Replacing the long-range repulsion in a 12-dot piece of the triangular lattice by a short-range lower bound

The dots, with one orbital each, lie on a triangular grid:

 1   2   3   4   5
   6       7   8   9  10
            11      12

The 18 nearest-neighbour bonds are 1–2–3–4–5, 7–8–9–10, 1–6, 2–6, 3–7, 4–7, 4–8, 5–8, 5–9, 7–11, 8–11, 9–12 and 10–12. The Hamiltonian is H = −t Σ hᵢⱼ + U Σ nᵢ↑nᵢ↓ + Σ Vᵢⱼnᵢnⱼ, where hᵢⱼ = Σσ (c†ᵢσ cⱼσ + h.c.) hops along a bond. Here t = 1 and U = 4, so energies are in units of t. The last sum has each pair of dots once. At r spacings apart, Vᵢⱼ is 2/r rounded to 0.01.

E₀ is the lowest energy of this finite extended Hubbard model with four electrons. How much of the repulsion can a short-range model keep, while staying below it as an operator?

Bounds are rounded outwards (lower ones down, upper ones up), and the uniform repulsion W is rounded down. Errors come from the printed numbers.

Up to one-body terms the repulsion is ½Σᵢⱼ Vᵢⱼnᵢnⱼ, with Vᵢᵢ = U. Some of its rows are:
dot 1: 4.00, 2.00, 1.00, 0.67, 0.50, 2.00, 0.76, 0.55, 0.44, 0.36, 0.58, 0.38
dot 2: 2.00, 4.00, 2.00, 1.00, 0.67, 2.00, 1.15, 0.76, 0.55, 0.44, 0.76, 0.46
dot 3: 1.00, 2.00, 4.00, 2.00, 1.00, 1.15, 2.00, 1.15, 0.76, 0.55, 1.00, 0.58
dot 4: 0.67, 1.00, 2.00, 4.00, 2.00, 0.76, 2.00, 2.00, 1.15, 0.76, 1.15, 0.76
dot 5: 0.50, 0.67, 1.00, 2.00, 4.00, 0.55, 1.15, 2.00, 2.00, 1.15, 1.00, 1.00
dot 6: 2.00, 2.00, 1.15, 0.76, 0.55, 4.00, 1.00, 0.67, 0.50, 0.40, 0.76, 0.44

Put xᵢ = nᵢ − ρᵢ, with ρ = (0.4, 0.32, 0.24, 0.38, 0.26, 0.33, 0.37, 0.41, 0.34, 0.4, 0.19, 0.36) rounded from the density of H's numerical ground state, so that Σxᵢ = 0; all eigenvalues below are on such neutral vectors. If V − W is positive semidefinite on them, dropping ½x·(V − W)x can only lower the energy. This is Onsager's argument, and it leaves the repulsion W and a one-body potential. The simpler model's ground state, tried in the full H, also gives an upper bound. A uniform on-site W can be as large as V's least eigenvalue, 1.214, whose charge pattern is (0.08, −0.29, 0.43, −0.46, 0.21, 0.06, −0.14, 0.46, −0.44, 0.11, −0.12, 0.10). With W = 1.21, the dropped term's mean in H's numerical ground state is spread over V's eigenvectors as follows.

eigenvalue v | ⟨x²⟩ along it | ½(v − 1.21)⟨x²⟩
1.214 | 0.3342 | 0.001
1.438 | 0.3089 | 0.035
1.554 | 0.3442 | 0.059
1.764 | 0.2877 | 0.080
1.984 | 0.3612 | 0.140
1.997 | 0.3604 | 0.142
2.108 | 0.3238 | 0.145
3.218 | 0.2075 | 0.208
3.567 | 0.2166 | 0.255
5.443 | 0.0836 | 0.177
7.396 | 0.0557 | 0.172

A small semidefinite program then chooses, for each of three ranges, a W that is positive semidefinite on neutral vectors and makes that mean nearly least, and V − W ⪰ 0 is checked exactly after rounding. The longest-ranged W is not shown. The table has each entry where some W isn't 0.

dot or pair | V | W on-site | W up to one bond
1 | 4.00 | 1.96 | 3.12
2 | 4.00 | 1.38 | 2.43
3 | 4.00 | 1.03 | 2.46
4 | 4.00 | 1.00 | 2.41
5 | 4.00 | 1.66 | 2.43
6 | 4.00 | 1.95 | 2.78
7 | 4.00 | 1.40 | 2.47
8 | 4.00 | 1.23 | 2.34
9 | 4.00 | 1.05 | 2.51
10 | 4.00 | 2.01 | 2.94
11 | 4.00 | 1.76 | 2.67
12 | 4.00 | 1.75 | 2.83
1–2 | 2.00 | 0 | 0.87
1–6 | 2.00 | 0 | 1.04
2–3 | 2.00 | 0 | 0.62
2–6 | 2.00 | 0 | 0.71
3–4 | 2.00 | 0 | 0.67
3–7 | 2.00 | 0 | 0.59
4–5 | 2.00 | 0 | 0.68
4–7 | 2.00 | 0 | 0.57
4–8 | 2.00 | 0 | 0.54
5–8 | 2.00 | 0 | 0.60
5–9 | 2.00 | 0 | 0.63
7–8 | 2.00 | 0 | 0.61
7–11 | 2.00 | 0 | 0.81
8–9 | 2.00 | 0 | 0.60
8–11 | 2.00 | 0 | 0.63
9–10 | 2.00 | 0 | 0.82
9–12 | 2.00 | 0 | 0.79
10–12 | 2.00 | 0 | 1.02

Each interacting model's energy is certified by Cholesky factorization in every spin sector, in about 2.3 s. The best determinant found, which breaks spin symmetry with |n↑ − n↓| up to 0.39, gives −4.809, which is 0.148 above the last row's upper bound. Errors are measured from that bound, as shares of this correlation energy.

W | largest eigenvalue of V − W | dropped term's mean in H's state | Σ⟨nᵢ↑nᵢ↓⟩ in the simpler model | E₀ ≥ | E₀ ≤ | lower bound's error
none (Hartree) | 7.40 | 3.159 | 0.43 | −8.741 | −3.965 | 2557%
uniform on-site | 6.19 | 1.414 | 0.30 | −6.705 | −4.343 | 1181%
on-site | 5.80 | 1.003 | 0.26 | −6.201 | −4.507 | 841%
up to one bond | 2.89 | 0.292 | 0.15 | −5.266 | −4.934 | 209%
up to two bonds | 1.20 | 0.141 | 0.14 | −5.102 | −4.953 | 98%
all of V | 0.00 | 0.000 | 0.14 | −4.958 | −4.957 | –

Cutting V off in the fluctuations x, while keeping the one-body potential, isn't safe. Taking U alone or U and the bonds' Vᵢⱼ as W leaves least eigenvalues of −2.79 and −3.19 in V − W, and gives energies of about −2.486 and −4.766, both above E₀.